Two protons and four neutrons in the 0d5/2 shell with a schematic force: bounds on the lowest I = 0, T = 1 level

Two protons and four neutrons occupy one j = 5/2 orbit, a finite basis of 12 states. In MeV,
H = n₀ + 2 n₁ + n₂ + n₃ − 3 n₄ + 2 n₅,
where n_J counts the pairs of angular momentum J = 0, …, 5 (isospin 1 for even J, 0 for odd). Bound E, the lowest of the two levels with total spin I = 0 and isospin T = 1.

Bounds are rounded outwards (lower ones down, upper ones up). Gaps and percentages come from the printed numbers.

⟨H⟩ depends only on the mean n_J ≥ 0, so minimizing it under any conditions that every state obeys bounds E from below. There are 6·5/2 = 15 pairs, so E ≥ 15·(−3) = −45. Written as a sum over pairs, T² fixes Y = n₀ + n₂ + n₄ at T(T + 1)/2 + 3·6·4/8 = 10. Likewise I² fixes X = 2 n₁ + 6 n₂ + 12 n₃ + 20 n₄ + 30 n₅ at I(I + 1) + 6·4·j(j + 1) = 210. These sum rules give −20.00, at n₁ = 5 and n₄ = 10.

The square of the rank-k multipole operator (k = 2, …, 5) can't be negative. Recoupled into pairs, it is G_k = 6 + 2 Σ R_k(J) n_J ≥ 0, with R_k(J) = −6(−1)^J{5/2 5/2 J; 5/2 5/2 k} (a 6j symbol). The isovector one (k ≥ 1) is G′_k = 18 + 2 (Σ_(J even) − 3 Σ_(J odd)) R_k(J) n_J ≥ 0. The SO(5) quasi-spin Casimir gives n₀ = [(6 − v)(12 − v)/4 + t(t + 1) − 2]/6 at seniority v and reduced isospin t. State counting allows (v, t) = (0, 0) and (4, 0), with n₀ = 8/3 and 1/3, so 1/3 ≤ n₀ ≤ 8/3.

Of these 11 inequalities the minimum violates four. Each step imposes the violated one that raises the bound most.
1. G₃ = 6 − (210 n₀ + 66 n₁ − 87 n₂ − 79 n₃ + 95 n₄ − 25 n₅)/105 is −6.19 there. Imposing G₃ ≥ 0 gives E ≥ −15.62, at n₁ = 29/11, n₂ = 130/77, n₃ = 26/11 and n₄ = 640/77. In its place, G′₅ (which was −3.9) would give −18.50, G′₂ (which was −12) would give −18.53 and n₀ ≥ 1/3 would give −19.34.
2. G₂ = 6 + (70 n₀ + 46 n₁ + 7 n₂ − 29 n₃ − 35 n₄ + 25 n₅)/35 is −36/77 there. Imposing G₂ ≥ 0 gives E ≥ −15.03, at n₁ = 19/7, n₂ = 25/14, n₃ = 13/6, n₄ = 115/14 and n₅ = 5/42. In its place, n₀ ≥ 1/3 would give −15.34.
3. Imposing n₀ ≥ 1/3 gives E ≥ −14.56, at n₀ = 1/3, n₁ = 16/7, n₂ = 5/3, n₃ = 23/9, n₄ = 8 and n₅ = 10/63.
Now all 11 hold. The linear program's multipliers give a certificate, in which no term after the first is negative in this sector. Using Σ n_J = 15,
H = −131/9 + (53/40) G₃ + (271/216) G₂ + (59/42) (n₀ − 1/3) − (31/21) (Y − 10) − (89/6300) (X − 210) ≥ −131/9.
Leaving out one group at a time, the linear program falls to −18.50 without the odd-rank G_k, to −15.34 without the even-rank G_k and to −15.03 without seniority, and can spare the G′_k.

Trial states in this sector bound E from above. The one of seniority 0, with n_J ≈ 2.67, 0.71, 2.62, 1.67, 4.71, 2.62, gives E ≤ −0.52. One of greatest G₂, with n_J ≈ 2.20, 1.22, 3.52, 0.70, 4.28, 3.08, gives E ≤ 2.20. The best I = 0, T = 1 vector in 29 determinants (50 ms), with n_J ≈ 1.30, 0.54, 3.21, 2.99, 5.49, 1.47, gives E ≤ −4.95. The best vector's excess of 9.61 MeV over −14.56 comes from the certificate's terms (multiplier times value in the unrounded state), led by (53/40)·3.35 for G₃ (46%), (271/216)·3.04 for G₂ (40%) and (59/42)·0.966 for (n₀ − 1/3) (14%).

For O of the form a†a†a† (T1) or a†a†a (T2), the three-body terms of O†O + OO† ≥ 0 cancel, which leaves 25 matrix conditions on the n_J, of size ≤ 6. Step 3 violates eleven, above all T2 at rank 1/2 and isospin 1/2. That one implies −112 n₀ + 12 n₁ + 195 n₂ + 72 n₃ − 95 n₄ + 61 n₅ ≥ 0, where step 3 has −251, and this cut alone gives −11.91. With all 25, a minimum (uncertified) has n_J ≈ 0.33, 2.06, 2.67, 2.12, 6.99, 0.82.
conditions | E ≥ | gap | time
sum rules | −20.00 | 301% | <1 ms
linear program | −14.56 | 192% | <1 ms
+ T1 | −10.10 | 103% | 10 ms
+ T2 | −10.10 | 103% | 20 ms
Gaps to the upper bound are shares of the 5 MeV spread of the pair energies. So −10.10 ≤ E ≤ −4.95 MeV, with the lower bound from the T1 row, whose own certificate isn't printed.

Nearby spins have these numbers of levels, two lower bounds and upper bound.
I | levels | linear program | + T1, T2 | E ≤
0 | 2 | −14.56 | −10.10 | −4.95
1 | 1 | −14.12 | −10.00 | 0.03
2 | 5 | −14.65 | −11.19 | −10.32
3 | 3 | −14.73 | −11.21 | −9.12
4 | 5 | −14.84 | −11.19 | −9.30
5 | 2 | −14.98 | −11.15 | −7.35
6 | 3 | −15.15 | −11.08 | −9.94
7 | 1 | −14.88 | −9.87 | −9.28
A further trial vector, of unrestricted spin, puts the lowest T = 1 level at or below −10.68. Run on all 9 possible spins, listed or not, the linear program excludes none. Adding T1 and T2 leaves I = 2, 3, 4, 5, 6 or 8, the least bound among the rest being −10.10 at I = 0.